Size consistency of a 2-RDM bound: 6 electrons in 4 orbitals of sulfine with its H4–C–S–O dihedral at 110°, far from 4 electrons in 4 orbitals of the triplet O[C]C=S

A. Sulfine (CH₂OS, SMILES C=S=O), turned about its C–S bond so that the dihedral H4–C–S–O is 110° (from 180°). Bond lengths in Å: C–S 1.63; S–O 1.46. We keep 6 electrons in 4 atom-centred combinations of RHF/6-31G orbitals, and freeze the other 26. They are 1 = sp(S), 2 = p(O), 3 = p(C), 4 = p(S).

B. The triplet C₂H₂OS (SMILES O[C]C=S, with its heavy atoms numbered from the left). Bond lengths in Å: C2–C3 1.34; C3–S 1.71. We keep 4 electrons in 4 atom-centred combinations of ROHF/6-31G orbitals of the triplet, and freeze the other 34. They are 5 = p(C2), 6 = p(C3), 7 = p(S), 8 = sp(C2).

H = Σ h_pq E_pq + ½ Σ (pq|rs)(E_pq E_rs − δ_qr E_ps), where E_pq = a_p†a_q + b_p†b_q, and a and b annihilate up and down electrons. Our bounds are for this finite model, defined by these rounded integrals, with h_pq = h_qp, (pq|rs) = (qp|rs) = (rs|pq) and all others zero. All energies are in millihartree.
h11 = −2575, h22 = −2267, h33 = −1681, h44 = −2302, h55 = −1316, h66 = −1318, h77 = −1089, h88 = −1377, h12 = −65, h13 = 47, h14 = −28, h23 = 2, h24 = −154, h34 = −56, h56 = −145, h57 = −7, h67 = −94
(11|11) = 609, (11|22) = 279, (11|33) = 253, (11|44) = 476, (22|22) = 775, (22|33) = 223, (22|44) = 319, (33|33) = 562, (33|44) = 282, (44|44) = 500, (55|55) = 609, (55|66) = 327, (55|77) = 186, (55|88) = 520, (66|66) = 608, (66|77) = 265, (66|88) = 301, (77|77) = 476, (77|88) = 182, (88|88) = 581
(12|12) = 1, (13|13) = 2, (14|14) = 81, (23|23) = 3, (24|24) = 6, (34|34) = 4, (56|56) = 6, (58|58) = 43, (67|67) = 3, (68|68) = 3, (78|78) = 1
(11|12) = 4, (11|13) = 2, (11|14) = 4, (11|24) = 4, (11|34) = −7, (22|12) = −7, (22|13) = −6, (22|14) = 19, (22|23) = 10, (22|24) = −3, (22|34) = −18, (33|12) = 3, (33|13) = −1, (33|14) = −4, (33|23) = 9, (33|24) = −2, (33|34) = −5, (44|12) = 8, (44|13) = −2, (44|23) = 2, (44|24) = 8, (44|34) = −4, (55|56) = −9, (55|57) = 4, (55|67) = −1, (66|56) = −6, (66|57) = 3, (66|67) = −5, (77|56) = −1, (77|57) = 5, (77|67) = −3, (88|56) = −11, (88|57) = 2, (88|67) = −1
(12|14) = −1, (12|24) = 1, (13|14) = −4, (13|24) = −1, (14|24) = 10, (14|34) = −2, (23|24) = −2, (23|34) = −1, (24|34) = −1, (58|68) = −3

A and B are so far apart that they don't interact, but we treat them as one system, with one electron added, so N = 11. Does the error of a lower bound add over the two, and how cheaply can we bound the energy E of the lowest doublet to within 0.5, using no density matrix that covers a whole molecule? The variational 2-RDM (two-electron reduced density matrix) lower bound, or bootstrap, is a semidefinite program. Its unknowns are the one- and two-body moments (expectation values), and it minimizes ⟨H⟩ under conditions that the true state meets. The moments that it finds, the minimizer, need not be those of any state. They can be taken real, and averaged over spin rotations, the changes of orbitals' signs that leave H unchanged and a common phase of A's orbitals. For an open shell, averaging over rotations makes the program smaller but the bound weaker. We start with the sum rules ⟨N⟩ = 11, ⟨E_pq N⟩ = 11⟨E_pq⟩ and ⟨S²⟩ = ¾, and with ⟨O†O⟩ ≥ 0 for every O that removes two electrons (the P condition), adds two (Q) or moves one (G). At each step we try further conditions, going on to larger ones, up to a limit, if none gains much. We shortlist them by their results, and from that list keep the cheapest that meets the target, or else the cheapest that gains at least three quarters as much as the best.

For orbital 1, say, α1 = a1†a1, β1 = b1†b1, α1′ = 1 − α1, n1 = E11, m1 = 2 − n1, q1 = n1 − 1, S1 is its spin, and z1 and s1 project on zero and single occupation. A configuration lists the number of electrons in each orbital. The upper bound comes from a trial state, here the lowest doublet eigenvector, at −12238.60. Its main configurations, with their weights rounded down, are 22111121 31.8%, 21121121 13.9%, 22110221 6.8%, 22112021 6.6%, 22021121 5.7%, 22201121 5.0%. Numbers are computed in floating point unless they are called proved. Proved bounds are rounded outwards. Unproved energies and gains can be off by 1 in their last digit, as we round them so that they add up. Working uses the printed numbers, an expectation value given without working uses the unrounded moments, and a 0 may be a small number rounded.

The best way to share the electrons is A with 6 electrons and spin 0, at −8657.00, and B with 5 electrons and spin ½, at −3581.60. On each alone, P, Q and G leave gaps of 0.00 and 2.50, which add up to 2.50. H has no terms that link A and B, so equally good minimizers can differ in the moments that do, and a difference or violation there may cost no energy.

Step 1. P, Q and G give −12263.56, which leaves a gap of 24.96. We show a few of the moments, rounded, in units of 10⁻³. We mostly pick ones that differ a lot from the trial state's, or that a test below depends on.
moment | meaning | trial state | minimizer
m7 | holes in p(S) of B | 132 | 445
q3 | excess electrons in p(C) of A | 60 | 178
q4 | excess electrons in p(S) of A | 244 | 400
q5 | excess electrons in p(C2) of B | 38 | −80
q5q8 | excess electrons in p(C2) of B times excess electrons in sp(C2) of B | 0 | −80
S3·S8 | spin correlation of p(C) of A and sp(C2) of B | 0 | −166
E67 | an electron from p(S) of B to p(C3) of B | 344 | 461
Against the trial state, the minimizer changes the terms of H that move no electrons by −92.9. Among the others, it saves most on moving an electron from p(S) of B to p(C3) of B (−23.4).

From the trial state to the minimizer, A's mean number of electrons goes 6.0000 → 6.3290, its variance 0.0000 → 0.0115 and its squared spin 0.0000 → 0.4036. A's energy changes by +13.213, and B's by −38.176.

At each step we separately build a bound on each molecule's own energy, and may reserve a numbered test for one of them, even if other kinds of test promise more. To find the other numbered tests, we scan thousands of simple inequalities at the minimizer, and pick a few that it breaks, favouring short ones with a large estimated gain.

(1) X = q3 + q4 − m2, the electrons in p(O) of A, p(C) of A and p(S) of A less 4, takes integer values, so X² ≥ X.
⟨X⟩ = ⟨q3 + q4 − m2⟩ = 178 + 400 − 244 = 334
⟨X²⟩ = ⟨2 + m2 + 2 z2 − s3 − s4 − 2 m2q3 − 2 m2q4 + 2 q3q4⟩ = 2000 + 244 + 2(1) − 738 − 523 − 2(103) − 2(217) + 2(−108) = 129
⟨½X(X − 1)⟩ = ½(129) − ½(334) = −102.5, which is impossible. The trial state gives 0.6.

(2) An odd number of electrons in p(C2) of B, p(C3) of B and p(S) of B leaves a net spin. With Y = q5 + q6 − m7 + 1 and T = S5 + S6 + S7, Y + 2Tz is odd, so its square is at least 1, and averaging over rotations gives 3Y² + 4T² ≥ 3.
⟨Y²⟩ = ⟨3 + 2 q5 + 2 q6 − m7 − s5 − s6 + 2 z7 + 2 q5q6 − 2 q5m7 − 2 q6m7⟩ = 3000 + 2(−80) + 2(97) − 445 − 687 − 644 + 2(2) + 2(−251) − 2(−65) − 2(198) = 494
⟨T²⟩ = ⟨¾ s5 + ¾ s6 + ¾ s7 + 2 S5·S6 + 2 S5·S7 + 2 S6·S7⟩ = ¾(687) + ¾(644) + ¾(441) + 2(−388) + 2(−11) + 2(−111) = 309
⟨3Y² + 4T² − 3⟩ = 3(494) + 4(309) − 3000 = −282, which is impossible. The trial state gives 125. Mixing in 282/407 ≈ 69% of the trial state would repair it, so alone it can close at most that much of the gap.

(3) Let F be the part of H on molecule B.
Diagonalizing it for each number of electrons and spin that can occur there, and rounding down to eighths, shows that F is at least: (0, 0) 0, (1, ½) −1475.75, (2, 0) −2545.75, (2, 1) −2516.25, (3, ½) −3261, (3, 3/2) −3165.875, (4, 0) −3587.875, (4, 1) −3605.75, (4, 2) −3375, (5, ½) −3581.625, (5, 3/2) −3422.375, (6, 0) −3246.875, (6, 1) −3063.75, (7, ½) −2324.75, (8, 0) −914.
With X = n5 + n6 + n7 + n8 − 5, it follows that F ≥ L = −3581.75 + 24 X. This is a subsystem constraint.
As plain numbers, the minimizer has ⟨F⟩ = −3619.78 and ⟨X⟩ = −0.329, so ⟨F − L⟩ = −3619.78 + 3581.75 − 24(−0.329) ≈ −30.13, which is impossible. The trial state gives 0.15.

Erdahl's T1 condition is ⟨O†O + OO†⟩ ≥ 0 for any sum O of products of three annihilators. The three-body terms cancel. T2 is like T1, but for products of a creator followed by two annihilators. Braces limit O to some orbitals. Three sets in braces give the orbitals for each of O's three factors. Doublet or quartet limits O to that spin. We can ask that a few orbitals have a positive reduced density matrix, with only the electron numbers and spins that the other orbitals can complete. Its higher moments are new unknowns, shared with any other condition on those orbitals.
A condition's cost is its number of Lagrange multipliers: one for an equation or inequality, and r(r + 1)/2 for each spin block with r rows, which makes 6304 for P, Q and G. Its least eigenvalue is that of its matrix at the current minimizer, in the moments' units, with a row for each distinct product of operators. Its gain is the rise in the bound when we add it and solve again. A density matrix has a row for each allowed state. Higher moments are chosen to make the least eigenvalue as large as possible, even where kept conditions share them.
We usually include T1 or T2 on one whole molecule, drawn at random. To search for good orbitals for another condition, we estimate the gains of many choices, solve with up to three of the most promising, and list the best. Other candidates may just take the orbitals of a numbered test. In all we solve with 14 conditions, and list 9.
condition | cost | least eigenvalue | gain
(3) alone | 1 | – | 23.90
(2) alone | 1 | – | 1.92
quartet T2 on {5,6,7} | 45 | −11 | 1.40
(1) for every choice of orbitals | 56 | – | 20.85
density matrix of {5,6,7} | 104 | −1.6 | 9.31
quartet T1 on {1,3,4,5,6,7} | 210 | −12 | 1.92
T1 on {1,2,3,4} | 220 | −65 | 19.87
T2 on {5,6,8}†{5,6}{5,7} | 276 | −14 | 1.56
T1 on {1,2,3,4,6} | 875 | −65 | 19.87
We keep (3) alone, and the gap falls to 1.06.

Step 2. The unit is now 10⁻⁴.
moment | meaning | trial state | minimizer
q4 | excess electrons in p(S) of A | 2441 | 2867
q8 | excess electrons in sp(C2) of B | 0 | 1205
s8 | sp(C2) of B singly occupied | 10000 | 8699
E67 | an electron from p(S) of B to p(C3) of B | 3437 | 3733
E43m3 | an electron from p(C) of A to p(S) of A, times holes in p(C) of A | 3130 | 2671

A's mean number of electrons goes 6.0000 → 6.0871, its variance 0.0000 → 0.0012 and its squared spin 0.0000 → 0.1240. A's energy changes by +1.18, and B's by −2.24.

(4) X = q3 + q4, the electrons in p(C) of A and p(S) of A less 2, takes integer values, so X² ≥ X.
⟨X⟩ = ⟨q3 + q4⟩ = 933 + 2867 = 3800
⟨X²⟩ = ⟨2 − s3 − s4 + 2 q3q4⟩ = 20000 − 7527 − 5758 + 2(−1566) = 3583
⟨½X(X − 1)⟩ = ½(3583) − ½(3800) = −108.5, which is impossible. The trial state gives 38. So alone it can close at most 108.5/146.5 ≈ 74% of the gap.

(5) This tests the amplitude for moving an electron from p(C) of A to p(S) of A with the T1 operators u = a3b3a4, v = a3a4b4 and w = b2a3a4, writing (u,v) for ⟨u†v + vu†⟩.
(u,u) = ⟨α3β3α4 + α3′β3′α4′⟩ = ⟨½ − ½ s3 + ½ q3q4⟩ = 454
(v,v) = ⟨α3α4β4 + α3′α4′β4′⟩ = ⟨½ − ½ s4 + ½ q3q4⟩ = 1338
(w,w) = ⟨β2α3α4 + β2′α3′α4′⟩ = ⟨¼ + ¼ q3 + ¼ q4 − ¼ m2q3 − ¼ m2q4 + ¼ q3q4 − ⅓ S2·S3 − ⅓ S2·S4 + ⅓ S3·S4⟩ = 1755
(u,v) = ⟨b4†b3 − b4†b3α3 − b4†b3α4⟩ = ⟨−½ E43n4 + ½ E43m3⟩ = −764
(u,w) = ⟨b3†b2 − b3†b2α3 − b3†b2α4⟩ = ⟨⅙ E32 − ½ E32n3 − ⅓ E32q4 − ⅙ E42E34⟩ = 252
(v,w) = ⟨−b4†b2 + b4†b2α3 + b4†b2α4⟩ = ⟨−⅙ E42 + ½ E42n4 + ⅓ E42q3 + ⅙ E32E43⟩ = 256
For O = 5u + 3v − w, (O,O) = 25(454) + 9(1338) + 1755 + 30(−764) − 10(252) − 6(256) = −1829, which is impossible. The trial state gives 714. So alone it can close at most 1829/2543 ≈ 72% of the gap.

We solve with 12 conditions, and list 9.
condition | cost | least eigenvalue | gain
(4) alone | 1 | – | 0.41
(5) alone | 1 | – | 0.33
quartet T2 on {5,6,7} | 45 | −18 | 0.00
(1) for every choice of orbitals | 56 | – | 0.75
T1 on {5,6,7,8} | 220 | −106 | 0.00
density matrices of {1,2,3}, {1,2,4}, {2,3,4} and {5,6,7} | 416 | −15 | 0.75
T2 on {5,6,7}†{6,8}{5,7,8} | 681 | −183 | 0.00
density matrix of {2,3,4,5} | 847 | −5.6 | 0.75
T1 on {1,2,3,4,7} | 875 | −237 | 0.91
The last addition has cut the gain of quartet T2 on {5,6,7} from 1.40 to 0.00. We keep (1) for every choice of orbitals, and the gap falls to 0.31.

In place of our additions, the density matrices of {1,2,3,4} and {5,6,7,8} would treat each molecule exactly, cost 1694 and leave 0.00. Since H conserves A's number of electrons, we could also fix it with further sum rules, and take the least of the bounds for all possible numbers. For those nearest the trial state's, P, Q and G alone then give −11545.73 for 5, −12241.14 for 6 and −12162.02 for 7.

T2′ extends T2 by letting each of its two squares add its own single annihilators, on any of the same orbitals, to O.
Our two additions cost 57, and meet the target. Leaving out each addition in turn would lose 3.80 and 0.75. For comparison, P, Q and G would leave 0.66 with all of T1 at a cost of 15792, or 13.89 with all of T2′ at a cost of 164856.

For the member of the multiplet with Sz = S, which S₊ annihilates, instead of the average over rotations, P, Q and G alone would cost 18200 and leave an energy gap of 21.25.

For the conditions that we kept, the Lagrange multipliers write H as a constant plus terms with nonnegative expectation values (a sum-of-squares certificate, too long to print). Rounding them and the trial state, checking in exact arithmetic and rounding the result outwards proves −12238.92 ≤ E ≤ −12238.59.
Evaluating the certificate in the trial state shows where the remaining gap is, rounded so as to add up: 0.08 in P, 0.01 in Q, 0.15 in (3) and 0.07 in (1) for every choice of orbitals. The other condition has under 0.01.